Ising triangular tube, with J₁, J₂, J₃ and h

Each cell of an infinite triangular tube has spins a, b and c, each ±1. A prime marks a spin of the previous cell. The energy is the sum over cells of w = J₁(ab + bc + ac) + J₂(aa′ + bb′ + cc′) + J₃(ab′ + bc′ + ca′) − h(a + b + c). Bound the least energy per cell, E₀, over all sequences, for (J₁, J₂, J₃, h) = (3, 4, −2, 10), (3, 2, 1, 5) and (1, 2, 1, 2).

A sequence is a walk v → v′ on 8 states, the last cell, and w(x) is the cost of appending x. For any function u, u(v′) − u(v) telescopes, so E₀ ≥ min [w + u(v′) − u(v)] over all steps. Any cycle's mean cost is an upper bound, and the best u reaches the minimum mean cycle.

For (3, 4, −2, 10), no step is cheaper than appending −++ to +−−, so E₀ ≥ −3 − 12 − 2 − 10 = −27. Howard's policy iteration chooses one step p from each state, at first the cheapest. It keeps the best cycle, reroutes the states that miss it, and solves u(v) = w − (cycle mean) + u(v′) along p. The next round takes the steps of least w + u(v′). The table gives each round's p, after rerouting, and its u.

v | w(+++) | w(++−) | w(+−+) | w(+−−) | w(−++) | w(−+−) | w(−−+) | w(−−−) | p₁ | u₁
+++ | −15 | −11 | −11 | 5 | −11 | 5 | 5 | 33 | ++− | 12
++− | −19 | 1 | −23 | 9 | −15 | 17 | −7 | 37 | +−+ | 0
+−+ | −19 | −15 | 1 | 17 | −23 | −7 | 9 | 37 | −++ | 0
+−− | −23 | −3 | −11 | 21 | −27 | 5 | −3 | 41 | −++ | −4
−++ | −19 | −23 | −15 | −7 | 1 | 9 | 17 | 37 | ++− | 0
−+− | −23 | −11 | −27 | −3 | −3 | 21 | 5 | 41 | +−+ | −4
−−+ | −23 | −27 | −3 | 5 | −11 | −3 | 21 | 41 | ++− | −4
−−− | −27 | −15 | −15 | 9 | −15 | 9 | 9 | 45 | ++− | 8

Round 1: repeating (+−+ −++ ++−) gives E₀ ≤ −23. Take u = u₁. Then no excess Δ = w + u(v′) − u(v) + 23 is negative:

v | u | Δ(+++) | Δ(++−) | Δ(+−+) | Δ(+−−) | Δ(−++) | Δ(−+−) | Δ(−−+) | Δ(−−−)
+++ | 12 | 8 | 0 | 0 | 12 | 0 | 12 | 12 | 52
++− | 0 | 16 | 24 | 0 | 28 | 8 | 36 | 12 | 68
+−+ | 0 | 16 | 8 | 24 | 36 | 0 | 12 | 28 | 68
+−− | −4 | 16 | 24 | 16 | 44 | 0 | 28 | 20 | 76
−++ | 0 | 16 | 0 | 8 | 12 | 24 | 28 | 36 | 68
−+− | −4 | 16 | 16 | 0 | 20 | 24 | 44 | 28 | 76
−−+ | −4 | 16 | 0 | 24 | 28 | 16 | 20 | 44 | 76
−−− | 8 | 0 | 0 | 0 | 20 | 0 | 20 | 20 | 68

Δ vanishes along −++ → ++− → +−+ → −++, which repeats (++− +−+ −++), so E₀ = 3J₃ − J₁ − J₂ − h = −23. No other cycle ties. A cheapest fault, …(++− +−+ −++) ++− −++ (++− +−+ −++)…, pays 8 on ++− → −++. Now vary h ≥ 0 alone. As E₀ is concave, certificates at the crossings and limits (not shown) prove the whole table.

a ground state | E₀ | range
(++− −−+) | −17 | 0 ≤ h ≤ 4
(++− +−+ −++) | −13 − h | 4 ≤ h ≤ 14
(+++) | 15 − 3h | h ≥ 14

For (3, 2, 1, 5), no step is cheaper than appending +++ to −−−, so E₀ ≥ 9 − 6 − 3 − 15 = −15.

v | w(+++) | w(++−) | w(+−+) | w(+−−) | w(−++) | w(−+−) | w(−−+) | w(−−−) | p₁ | u₁ | p₂ | u₂
+++ | 3 | −5 | −5 | −1 | −5 | −1 | −1 | 15 | ++− | 6 | ++− | 6
++− | −3 | −3 | −7 | 5 | −11 | 1 | −3 | 21 | −++ | 0 | −++ | 0
+−+ | −3 | −11 | −3 | 1 | −7 | −3 | 5 | 21 | ++− | 0 | ++− | 0
+−− | −9 | −9 | −5 | 7 | −13 | −1 | 3 | 27 | −++ | −2 | −++ | −2
−++ | −3 | −7 | −11 | −3 | −3 | 5 | 1 | 21 | +−+ | 0 | +−+ | 0
−+− | −9 | −5 | −13 | 3 | −9 | 7 | −1 | 27 | +−+ | −2 | +−+ | −2
−−+ | −9 | −13 | −9 | −1 | −5 | 3 | 7 | 27 | ++− | −2 | ++− | −2
−−− | −15 | −11 | −11 | 5 | −11 | 5 | 5 | 33 | +++ | 2 | ++− | 0

Gaps are relative to the full range of the energy per cell, from the minimum to the maximum mean cycle, 44.
Round 1: repeating (−++ +−+ ++−) gives E₀ ≤ −11. A worst step, −−− → ++−, gives E₀ ≥ −11 − 2 = −13, a gap of 4.5%.
Round 2: repeating (−++ +−+ ++−) gives E₀ ≤ −11. Take u = u₂. Then no excess Δ = w + u(v′) − u(v) + 11 is negative:

v | u | Δ(+++) | Δ(++−) | Δ(+−+) | Δ(+−−) | Δ(−++) | Δ(−+−) | Δ(−−+) | Δ(−−−)
+++ | 6 | 14 | 0 | 0 | 2 | 0 | 2 | 2 | 20
++− | 0 | 14 | 8 | 4 | 14 | 0 | 10 | 6 | 32
+−+ | 0 | 14 | 0 | 8 | 10 | 4 | 6 | 14 | 32
+−− | −2 | 10 | 4 | 8 | 18 | 0 | 10 | 14 | 40
−++ | 0 | 14 | 4 | 0 | 6 | 8 | 14 | 10 | 32
−+− | −2 | 10 | 8 | 0 | 14 | 4 | 18 | 10 | 40
−−+ | −2 | 10 | 0 | 4 | 10 | 8 | 14 | 18 | 40
−−− | 0 | 2 | 0 | 0 | 14 | 0 | 14 | 14 | 44

Δ vanishes along +−+ → ++− → −++ → +−+, which repeats (++− −++ +−+), so E₀ = −J₁ − J₂ − J₃ − h = −11. No other cycle ties. A cheapest fault, …(++− −++ +−+) ++− +−+ (++− −++ +−+)…, pays 4 on ++− → +−+. Now vary J₂ alone.

a ground state | E₀ | range
(++−) | 3J₂ − 9 | J₂ ≤ 0
(++− −++ +−+) | −9 − J₂ | 0 ≤ J₂ ≤ 7/2
(++− −−+) | −2 − 3J₂ | J₂ ≥ 7/2

For (1, 2, 1, 2), no step is cheaper than appending +++ to −−−, so E₀ ≥ 3 − 6 − 3 − 6 = −12.

v | w(+++) | w(++−) | w(+−+) | w(+−−) | w(−++) | w(−+−) | w(−−+) | w(−−−) | p₁ | u₁
+++ | 6 | 0 | 0 | −2 | 0 | −2 | −2 | 0 | +−− | 2
++− | 0 | 2 | −2 | 4 | −6 | 0 | −4 | 6 | −++ | 0
+−+ | 0 | −6 | 2 | 0 | −2 | −4 | 4 | 6 | ++− | 0
+−− | −6 | −4 | 0 | 6 | −8 | −2 | 2 | 12 | −++ | −2
−++ | 0 | −2 | −6 | −4 | 2 | 4 | 0 | 6 | +−+ | 0
−+− | −6 | 0 | −8 | 2 | −4 | 6 | −2 | 12 | +−+ | −2
−−+ | −6 | −8 | −4 | −2 | 0 | 2 | 6 | 12 | ++− | −2
−−− | −12 | −6 | −6 | 4 | −6 | 4 | 4 | 18 | +++ | −4

Round 1: repeating (−++ +−+ ++−) gives E₀ ≤ −6. Take u = u₁. Then no excess Δ = w + u(v′) − u(v) + 6 is negative:

v | u | Δ(+++) | Δ(++−) | Δ(+−+) | Δ(+−−) | Δ(−++) | Δ(−+−) | Δ(−−+) | Δ(−−−)
+++ | 2 | 12 | 4 | 4 | 0 | 4 | 0 | 0 | 0
++− | 0 | 8 | 8 | 4 | 8 | 0 | 4 | 0 | 8
+−+ | 0 | 8 | 0 | 8 | 4 | 4 | 0 | 8 | 8
+−− | −2 | 4 | 4 | 8 | 12 | 0 | 4 | 8 | 16
−++ | 0 | 8 | 4 | 0 | 0 | 8 | 8 | 4 | 8
−+− | −2 | 4 | 8 | 0 | 8 | 4 | 12 | 4 | 16
−−+ | −2 | 4 | 0 | 4 | 4 | 8 | 8 | 12 | 16
−−− | −4 | 0 | 4 | 4 | 12 | 4 | 12 | 12 | 24

Δ vanishes along −−− → +++ → −−−, which repeats (+++ −−−), so E₀ = 3J₁ − 3J₂ − 3J₃ = −6. Other cycles, such as (++− −−+), (+−+ −+−), (+−− −++) and (++− −++ +−+), have no excess either. In all, 11 steps on 8 states lie on such cycles. The largest eigenvalue of their adjacency matrix is the root 1.6180 of x² − x − 1, whose logarithm, 0.481, is the residual entropy per cell. Now vary h ≥ 0 alone.

a ground state | E₀ | range
(+++ −−−) | −6 | 0 ≤ h ≤ 2
(++− −++ +−+) | −4 − h | 2 ≤ h ≤ 8
(+++) | 12 − 3h | h ≥ 8